Two-dimensional He⁺ at the focus of a parabola and in an electric field of 60: a lower bound from the local energy, built term by term

An electron moves in the xz plane at distance r from a nucleus of charge 2 fixed at the origin. An electric field of 60 is parallel to z. A hard wall confines it to r − z ≤ 0.4. E is the ground-state energy. In atomic units
  H = −∇²/2 + V, with V = 60z − 2/r.
A large variational calculation gives E ≈ 6.1452 (computed). The task is to prove a lower bound without a basis set.

The configurations are |z| ≤ r with r − z ≤ 0.4. The lowest state is unique and has no nodes, so it is a function of r and z. With Δ = ∇²,
  |∇r|² = 1, |∇z|² = 1, ∇r·∇z = z/r, Δr = 1/r, Δz = 0.

The local energy of φ = exp(−S) is
  W = Hφ/φ = V + ΔS/2 − |∇S|²/2.
For any state ψ of this form, integration by parts gives ⟨ψ|H − W|ψ⟩ = ∫|∇ψ − ψ∇φ/φ|²/2 ≥ 0, so E ≥ inf W (Barta's inequality). Here S must be finite inside the region. It may have cusps, but no kink across a line, which would add a delta function to W. W is concave in the coefficients of S, so optimizing them is a convex problem with one constraint for each configuration, and only a few constraints are active. Adding a multiple of f to S changes W at the rate Δf/2 − ∇S·∇f. It can raise the best bound by at most its coefficient times the sum of these rates, weighted by the active constraints' Lagrange multipliers. Limits are for ε → 0⁺. Where W diverges, the constraint is that its leading coefficient is not negative, and the rates are those of that coefficient. The rates use the printed coefficients. Multipliers and optimized values are only computed. The multipliers add up to 1, apart from those where W diverges, and negligible ones are left out. “Proved” means that W ≥ the bound, with its denominators cleared, was verified rigorously for all configurations by Bernstein subdivision. Proved bounds are rounded down, and the gaps and their percentages come from the bounds and E as printed.

Start with S = αr + βz + γ ln(0.4 − r + z), for which
  W = (α − 4)/(2r) + 60z − γ/(2r(0.4 − r + z)) − γ/(0.4 − r + z)² + γz/(r(0.4 − r + z)²) − (α − γ/(0.4 − r + z))²/2 − (β + γ/(0.4 − r + z))²/2 − z(α − γ/(0.4 − r + z))(β + γ/(0.4 − r + z))/r.
With γ = −1, β = 1.6 and α = 2.1, E ≥ 1.4 is proved, which leaves a gap of 4.7 to the computed E.
At the optimum, the active constraints are:
  (1) r = 0.155, z = −0.017 (at 96° to +z): multiplier 0.51
  (2) r = 0.068, z = 0.068 (along +z): W = −α²/2 − αβ − β²/2 + 125α/17 − 625γ/34 − 10766/425, multiplier 0.49
  (3) r = 0.4 − ε, z = ε (at the wall, at 90° to +z): ε²W → −γ²/4 − γ/4, multiplier 16
Constraint (2) lies on r = ℓ, z = ℓ for some ℓ, where
  W = (2α − 5γ − 8)/(4ℓ) − (α + β)²/2 + 60ℓ.

Each new term comes from a scan of simple ones, with constants sized from the variational wave function. Every candidate in turn is added, with all the coefficients roughly optimized, and one is picked by how much of the gap it closes, with a penalty for a long Δf. The other candidates shown are sampled afterwards, favouring those that gain, but leaving out any that beat it or nearly tie. Pairs of the candidates shown are tried too, though some may be skipped. A pair is kept only if it looks clearly better than those tried that include the term picked and have no tiny coefficient. The search also tries dropping a term that it added earlier, or changing any constant in it. These tries are reported only when they are adopted.

Round 1. About 45 candidates are tried for a term δf, including these:
  f = (r − z)²/(0.05 + r), Δf = 40(3 + 70r + 50z + 600r² + 600rz)(r − z)/(r(1 + 20r)³).
  f = r² − z², Δf = 2.
  f = z³/(0.5 + r)³, Δf = 6z/(0.5 + r)³ − 21z³/(r(0.5 + r)⁴) + 12z³/(0.5 + r)⁵.
  f = ln(0.5 + r + z), Δf = 1/(r(0.5 + r + z)) − 2/(0.5 + r + z)² − 2z/(r(0.5 + r + z)²).
  f = z/(0.1 + r²), Δf = 8r²z/(0.1 + r²)³ − 8z/(0.1 + r²)².
  f = ln(1/200 + r² − z²), Δf = 2/(1/200 + r² − z²) − 4r²/(1/200 + r² − z²)² + 4z²/(1/200 + r² − z²)².
  f = ln(0.03 + r²), Δf = 4/(0.03 + r²) − 4r²/(0.03 + r²)².
With all the coefficients optimized again:
  f | rates at (1), (2), (3) | weighted sum | best δ | bound
  (r − z)²/(0.05 + r) | −4.2, 0, 0 | −2.1 | no gain (meaning under about 1% of what is left to gain)
  r² − z² | −0.986, 1, 0 | −0.013 | no gain
  z³/(0.5 + r)³ | −0.17, 0.43, 0 | 0.12 | 4.4 | 1.8
  ln(0.5 + r + z) | −2.3, −5.0, 0 | −3.6 | −1.1 | 4.7
  z/(0.1 + r²) | 29, −56, 0 | −13 | −0.24 | 3.0
  ln(1/200 + r² − z²) | −92, 200, 0 | 51 | 0.0014 | 1.6
  ln(0.03 + r²) | −18, 36, 0 | 8.5 | 0.10 | 2.1
Keep ln(0.5 + r + z), so that S = αr + βz + γ ln(0.4 − r + z) + δ ln(0.5 + r + z).
With δ = −1.1, γ = −1, β = 3.62 and α = 3.7, E ≥ 4.7 is proved, which leaves a gap of 1.4.
At the optimum, the active constraints are:
  (1) r = 0.19, z = 0.07 (at 68° to +z): multiplier 0.91
  (2) r = 0.06, z = −0.06 (along −z): multiplier 0.09
  (3) r = 0.4 − ε, z = ε (at the wall, at 90° to +z): ε²W → −γ²/4 − γ/4, multiplier 29
  (4) r = ε, z = ε (at the origin, along +z): εW → α/2 − 5γ/4 + δ − 2, multiplier 4.7
Constraint (2) lies on r = ℓ, z = −ℓ for some ℓ, where
  W = (α + 2δ − 4)/(2ℓ) − 60ℓ − 5γ/(4ℓ(1 − 5ℓ)) − 25γ/(2(1 − 5ℓ)²) − (α − β − 5γ/(1 − 5ℓ))²/2.

Round 2. About 45 candidates are tried for a term ηf, including these:
  f = z²/(0.5 + r)², Δf = 2/(0.5 + r)² − 10z²/(r(0.5 + r)³) + 6z²/(0.5 + r)⁴.
  f = ln(0.05 + r), Δf = 1/(r(0.05 + r)) − 1/(0.05 + r)².
  f = ln(0.2 + r + z), Δf = 1/(r(0.2 + r + z)) − 2/(0.2 + r + z)² − 2z/(r(0.2 + r + z)²).
  f = z/(0.01 + r²), Δf = 8r²z/(0.01 + r²)³ − 8z/(0.01 + r²)².
With all the coefficients optimized again:
  f | rates at (1), (2), (3), (4) | weighted sum | best η | bound
  z²/(0.5 + r)² | 1.7, −0.88, 0, 0 | 1.5 | no gain
  ln(0.05 + r) | −20, −31, 0, 10 | 26 | no gain
  ln(0.2 + r + z) | −14, 42, 0, 2.5 | 2.8 | 0.23 | 5.23
  z/(0.01 + r²) | 22, 1200, 0, 0 | 130 | 0.0015 | 4.80
Keep ln(0.2 + r + z), so that S = αr + βz + γ ln(0.4 − r + z) + δ ln(0.5 + r + z) + η ln(0.2 + r + z).
With η = 0.23, δ = −2, γ = −1, β = 4.38 and α = 4.4, E ≥ 5.2 is proved, which leaves a gap of 0.95.
At the optimum, the active constraints are:
  (1) r = 0.227, z = 0.115 (at 60° to +z): multiplier 0.63
  (2) r = 0.072, z = −0.04 (at 124° to +z): multiplier 0.3
  (3) r = 0.016, z = 0.016 (along +z): multiplier 0.07
  (4) r = 0.4 − ε, z = ε (at the wall, at 90° to +z): ε²W → −γ²/4 − γ/4, multiplier 30

Round 3. Try other constants in the term ln(0.5 + r + z), written as ln(k + r + z):
  k = 0.1: 4.68
  k = 1: 5.41
Keep k = 1, so that S = αr + βz + γ ln(0.4 − r + z) + δ ln(1 + r + z) + η ln(0.2 + r + z).
With η = 0.06, δ = −4.5, γ = −1, β = 5.73 and α = 5.72, E ≥ 5.37 is proved, which leaves a gap of 0.78.
At the optimum, the active constraints are:
  (1) r = 0.235, z = 0.125 (at 58° to +z): multiplier 0.6
  (2) r = 0.072, z = −0.038 (at 122° to +z): multiplier 0.34
  (3) r = 0.017, z = 0.017 (along +z): multiplier 0.06
  (4) r = 0.4 − ε, z = ε (at the wall, at 90° to +z): ε²W → −γ²/4 − γ/4, multiplier 31

Round 4. About 45 candidates are tried for a term ζf, including these:
  f = ln(0.05 + r² − z²), Δf = 2/(0.05 + r² − z²) − 4r²/(0.05 + r² − z²)² + 4z²/(0.05 + r² − z²)².
  f = z/(0.1 + r²).
  f = z/(0.5 + r)², Δf = 6z/(0.5 + r)⁴ − 6z/(r(0.5 + r)³).
  f = z³/r², Δf = 6z/r² − 8z³/r⁴.
With all the coefficients optimized again:
  f | rates at (1), (2), (3), (4) | weighted sum | best ζ | bound
  ln(0.05 + r² − z²) | −21, 6.2, 20, 0 | −9.3 | no gain
  z/(0.1 + r²) | −15, 53, −39, 0 | 6.7 | 0.072 | 5.64
  z/(0.5 + r)² | −3.5, 19, −32, 0 | 2.4 | 0.048 | 5.46
  z³/r² | 4.0, −12, −62, 0 | −5.4 | no gain
Keep z/(0.1 + r²), so that S = αr + βz + γ ln(0.4 − r + z) + δ ln(1 + r + z) + η ln(0.2 + r + z) + ζz/(0.1 + r²).
With ζ = 0.07, η = 0.16, δ = −6.6, γ = −1, β = 6.554 and α = 7.33, E ≥ 5.62 is proved, which leaves a gap of 0.53.
At the optimum, the active constraints are:
  (1) r = 0.16, z = 0.16 (along +z): multiplier 0.46
  (2) r = 0.103, z = −0.059 (at 125° to +z): multiplier 0.42
  (3) r = 0.46, z = 0.24 (at 59° to +z): multiplier 0.06
  (4) r = 0.012, z = 0.012 (along +z): multiplier 0.06
  (5) r = 0.4 − ε, z = ε (at the wall, at 90° to +z): ε²W → −γ²/4 − γ/4, multiplier 22

Round 5. About 40 candidates are tried for a term κf, including these:
  f = z³/r².
  f = z³/(0.05 + r)², Δf = 6z/(0.05 + r)² − 14z³/(r(0.05 + r)³) + 6z³/(0.05 + r)⁴.
  f = (r − z)⁴, Δf = 28(r − z)³/r.
  f = z²/(0.2 + r)², Δf = 2/(0.2 + r)² − 10z²/(r(0.2 + r)³) + 6z²/(0.2 + r)⁴.
  f = r² − z².
  f = z²/(0.2 + r), Δf = 2/(0.2 + r) − 5z²/(r(0.2 + r)²) + 2z²/(0.2 + r)³.
With all the coefficients optimized again:
  f | rates at (1), (2), (3), (4), (5) | weighted sum | best κ | bound
  z³/r² | −11, −6.2, 2.5, −86, 0 | −13 | −0.012 | 5.66
  z³/(0.05 + r)² | −6.3, −2.9, 1.9, 5.2, 0 | −3.7 | −0.036 | 5.73
  (r − z)⁴ | 0, 0.35, 0.090, 0, 0 | 0.15 | 1.4 | 5.78
  z²/(0.2 + r)² | −11, 0.11, 1.7, 15, 0 | −4.0 | −0.015 | 5.68
  r² − z² | 1, 0.18, −5.0, 1, 0 | 0.30 | 0.041 | 5.64
  z²/(0.2 + r) | −3.1, 0.42, 0.40, 3.7, 0 | −1.0 | −0.046 | 5.67
Keep (r − z)⁴, so that S = αr + βz + γ ln(0.4 − r + z) + δ ln(1 + r + z) + η ln(0.2 + r + z) + ζz/(0.1 + r²) + κ(r − z)⁴.
With κ = 1.4, ζ = 0.065, η = 0.16, δ = −6.5, γ = −0.999, β = 6.48 and α = 7.25, E ≥ 5.76 is proved, which leaves a gap of 0.39.
At the optimum, the active constraints are:
  (1) r = 0.06, z = −0.028 (at 118° to +z): multiplier 0.497
  (2) r = 0.157, z = 0.157 (along +z): multiplier 0.44
  (3) r = 0.496, z = 0.212 (at 65° to +z): multiplier 0.06
  (4) r = 0.704, z = 0.32 (at 63° to +z): multiplier 0.003

Round 6. Try other constants in the term z/(0.1 + r²), written as z/(k + r²):
  k = 0.02: 5.85
  k = 0.05: 5.88
Keep k = 0.05, so that S = αr + βz + γ ln(0.4 − r + z) + δ ln(1 + r + z) + η ln(0.2 + r + z) + ζz/(0.05 + r²) + κ(r − z)⁴.
With κ = 1.8, ζ = 0.018, η = 0.1, δ = −5.65, γ = −0.998, β = 6.19 and α = 6.672, E ≥ 5.86 is proved, which leaves a gap of 0.29.
At the optimum, the active constraints are:
  (1) r = 0.053, z = −0.029 (at 123° to +z): multiplier 0.397
  (2) r = 0.107, z = 0.107 (along +z): multiplier 0.36
  (3) r = 0.38, z = 0.18 (at 62° to +z): multiplier 0.24
  (4) r = 0.186, z = −0.186 (along −z): multiplier 0.003

Round 7. About 40 candidates are tried for a term νf, including these:
  f = ln(1/200 + r² − z²).
  f = z/(0.5 + r)².
  f = (r − z)², Δf = 6 − 6z/r.
  f = z³/(0.05 + r)³, Δf = 6z/(0.05 + r)³ − 21z³/(r(0.05 + r)⁴) + 12z³/(0.05 + r)⁵.
With all the coefficients optimized again:
  f | rates at (1), (2), (3), (4) | weighted sum | best ν | bound
  ln(1/200 + r² − z²) | 12, 200, −49, 200 | 66 | 0.00076 | 5.907
  z/(0.5 + r)² | 20.9, −18.5, 0.482, 77.3 | 2.0 | 0.026 | 5.907
  (r − z)² | 3.0, 0, −0.61, −100 | 0.74 | 0.12 | 5.925
  z³/(0.05 + r)³ | −43, −50, 6.1, 140 | −33 | −0.0021 | 5.933
Keep z³/(0.05 + r)³, so that S = αr + βz + γ ln(0.4 − r + z) + δ ln(1 + r + z) + η ln(0.2 + r + z) + ζz/(0.05 + r²) + κ(r − z)⁴ + νz³/(0.05 + r)³.
With ν = −0.002, κ = 2, ζ = 0.017, η = 0.1, δ = −5.58, γ = −0.9959, β = 6.147 and α = 6.611, E ≥ 5.92 is proved, which leaves a gap of 0.23.

In all, S = 6.611r + 6.147z − 0.9959 ln(0.4 − r + z) − 5.58 ln(1 + r + z) + 0.1 ln(0.2 + r + z) + 0.017z/(0.05 + r²) + 2(r − z)⁴ − 0.002z³/(0.05 + r)³
gives E ≥ 5.92. The gap is 4.7% of the first one. Optimized, all the terms give 5.93, and leaving out one that was added earlier would give:
  without ln(1 + r + z): 4.36
  without ln(0.2 + r + z): 5.51
  without z/(0.05 + r²): 5.64
  without (r − z)⁴: 5.70